Ground-state bootstrap of a loop of four Josephson junctions

Superconducting islands 1, 2 and 3 and the ground, 0, are joined by the junctions 1–0 (area 0.5), 1–2, 2–3 (flux phase π) and 3–0. A junction of the default area, 1, has capacitance C and Josephson energy 0.5, in units of e²/2C. H = 4nᵀc⁻¹n + V, where c is the capacitance matrix in units of C, nⱼ = −i ∂/∂φⱼ counts Cooper pairs, with no cut-off, and
  V = −0.25 cos φ₁ − 0.5 cos φ₃ − 0.5 cos(φ₁ − φ₂) + 0.5 cos(φ₂ − φ₃).
Bound the ground energy E₀ on both sides.

Bounds, including derived ones, are rounded outwards (lower ones down, upper ones up). Gaps and growth factors come from the printed numbers.

Here c = [1.5, −1, 0; −1, 2, −1; 0, −1, 2], so the charging energy is 4.8n₁² + 6.4n₁n₂ + 3.2n₁n₃ + 4.8n₂² + 4.8n₂n₃ + 3.2n₃². The ground state is invariant under (φ₁, φ₂, φ₃) → (−φ₁, −φ₂, −φ₃). For an angle θ, write i[H, θ] = 2κm with [θ, m] = i, and V′ = i[m, V]. The stationarity of m sin tθ is the recursion 2κt⟨m cos tθ m⟩ = ⟨V′ sin tθ⟩ − ½κt³⟨cos tθ⟩. For instance, at t = 1:
  θ = φ₁: κ = 4.8, m = (3n₁ + 2n₂ + n₃)/3, V′ = (3 sin φ₁ + 2 sin φ₃ + 2 sin(φ₁ − φ₂) − 2 sin(φ₂ − φ₃))/12
    ⟨m cos θ m⟩ = (15 − 288⟨cos φ₁⟩ + 10⟨cos φ₂⟩ − 15⟨cos 2φ₁⟩ − 10⟨cos(φ₁ + φ₃)⟩ + 10⟨cos(φ₁ − φ₃)⟩ − 10⟨cos(2φ₁ − φ₂)⟩ + 10⟨cos(φ₁ + φ₂ − φ₃)⟩ − 10⟨cos(φ₁ − φ₂ + φ₃)⟩)/1152
  θ = φ₁ − φ₂: κ = 3.2, m = 0.5n₁ − 0.5n₂ − 0.25n₃, V′ = 0.125 sin φ₁ − 0.125 sin φ₃ + 0.5 sin(φ₁ − φ₂) + 0.125 sin(φ₂ − φ₃)
    ⟨m cos θ m⟩ = (20 + 5⟨cos φ₂⟩ − 5⟨cos(φ₁ − φ₃)⟩ − 128⟨cos(φ₁ − φ₂)⟩ − 5⟨cos(2φ₁ − φ₂)⟩ + 5⟨cos(φ₁ − φ₂ + φ₃)⟩ − 5⟨cos(φ₁ − φ₂ − φ₃)⟩ − 20⟨cos(2φ₁ − 2φ₂)⟩ + 5⟨cos(φ₁ − 2φ₂ + φ₃)⟩)/512

For a real periodic F, H is the local energy ε = (H exp F)/exp F plus a positive form in the operators ∂ⱼ − ∂ⱼF. Take
  F = 0.04 cos φ₁ + 0.14 cos φ₃ + 0.14 cos(φ₁ − φ₂) − 0.14 cos(φ₂ − φ₃)
  ∂₁F = −0.04 sin φ₁ − 0.14 sin(φ₁ − φ₂)
  ∂₂F = 0.14 sin(φ₁ − φ₂) + 0.14 sin(φ₂ − φ₃)
  ∂₃F = −0.14 sin φ₃ − 0.14 sin(φ₂ − φ₃)
  ε = −0.09792 − 0.058 cos φ₁ + 0.00672 cos φ₂ − 0.052 cos φ₃ + 0.00384 cos 2φ₁ + 0.00896 cos(φ₁ + φ₃) + 0.00672 cos(φ₁ − φ₃) − 0.052 cos(φ₁ − φ₂) + 0.052 cos(φ₂ − φ₃) + 0.03136 cos 2φ₃ + 0.00896 cos(2φ₁ − φ₂) − 0.00896 cos(φ₁ + φ₂ − φ₃) − 0.00672 cos(φ₁ − φ₂ + φ₃) + 0.01568 cos(φ₁ − φ₂ − φ₃) − 0.01568 cos(φ₂ − 2φ₃) + 0.03136 cos(2φ₁ − 2φ₂) − 0.01568 cos(φ₁ − 2φ₂ + φ₃) + 0.03136 cos(2φ₂ − 2φ₃)
A sum of squares proves ε ≥ −0.24, so E₀ ≥ −0.24.

At level L, an operator O combines products of up to L of V's exponentials, and of up to L − 1 with one nⱼ. Every state has ⟨O†O⟩ ≥ 0, and the ground state is stationary and has ⟨O†[H, O]⟩ ≥ 0 too. The least and greatest ⟨H⟩ that they allow bound E₀, by exactly checked semidefinite duals. The gap is from the lower bound to the best trial energy, relative to the energy gained from V, −E₀ ≈ 0.121.

L | operators | lower, from ⟨O†O⟩ alone | lower | upper | gap | seconds
1 | 12 | −0.223 | −0.137 | none | 0.13 | 0.07
2 | 62 | −0.12191 | −0.121260 | 2.014 | 2.1×10⁻⁴ | 5

Trial states give E₀ ≤ −0.045 (a product state) and E₀ ≤ −0.121235 (all |nⱼ| ≤ 9). The bootstrap's upper bound can't pass about 0.95, the ground energy with n shifted by (0.5, 0, 0), whose commutators are the same. With constraints left out at level 2:

restriction | lower | distance from the best trial energy grows by
no exponential multiplies an nⱼ | −0.1227 | ×59
only multiples of one term's angle | −0.12158 | ×14
no new operator uses φ₁ | −0.12189 | ×26
no new operator uses φ₂ − φ₃ | −0.1237 | ×99
no new operator uses φ₃ | −0.1237 | ×99

The constraints bound other means too. The last two columns are uncertified.

mean of | certified at level 2, with ⟨H⟩ ≤ the trial energy | an optimum of ⟨O†O⟩ ≥ 0 at level 1 | product state
cos φ₁ | [0.04630, 0.04727] | 0.065 | 0.051
cos(φ₁ − φ₂) | [0.1501, 0.1514] | 0.26 | −0.00055
cos(φ₂ − φ₃) | [−0.1514, −0.1501] | −0.26 | −0.0017
cos φ₃ | [0.1501, 0.1514] | 0.26 | 0.15
n₁² | [0.01267, 0.01286] | 0.020 | 0.0013
n₁n₂ | [−0.01163, −0.01145] | −0.018 | 0 within 10⁻⁴
n₃² | [0.02297, 0.02320] | 0.036 | 0.012

O = 0.1 sin φ₁ − sin φ₃ − sin(φ₁ − φ₂) + sin(φ₂ − φ₃) has zero mean, ⟨O[H, O]⟩ ≤ 4.789 and ⟨O²⟩ ≥ 1.508, so E₁ − E₀ ≤ 3.176 (diagonalization gives 3.086). With a flux phase of 0 on junction 2–3 instead, level 2 and a trial state put E₀ in [−0.12428, −0.12420], lower by at least 0.00294. Second-order perturbation theory gives −0.12370, which is provably too low.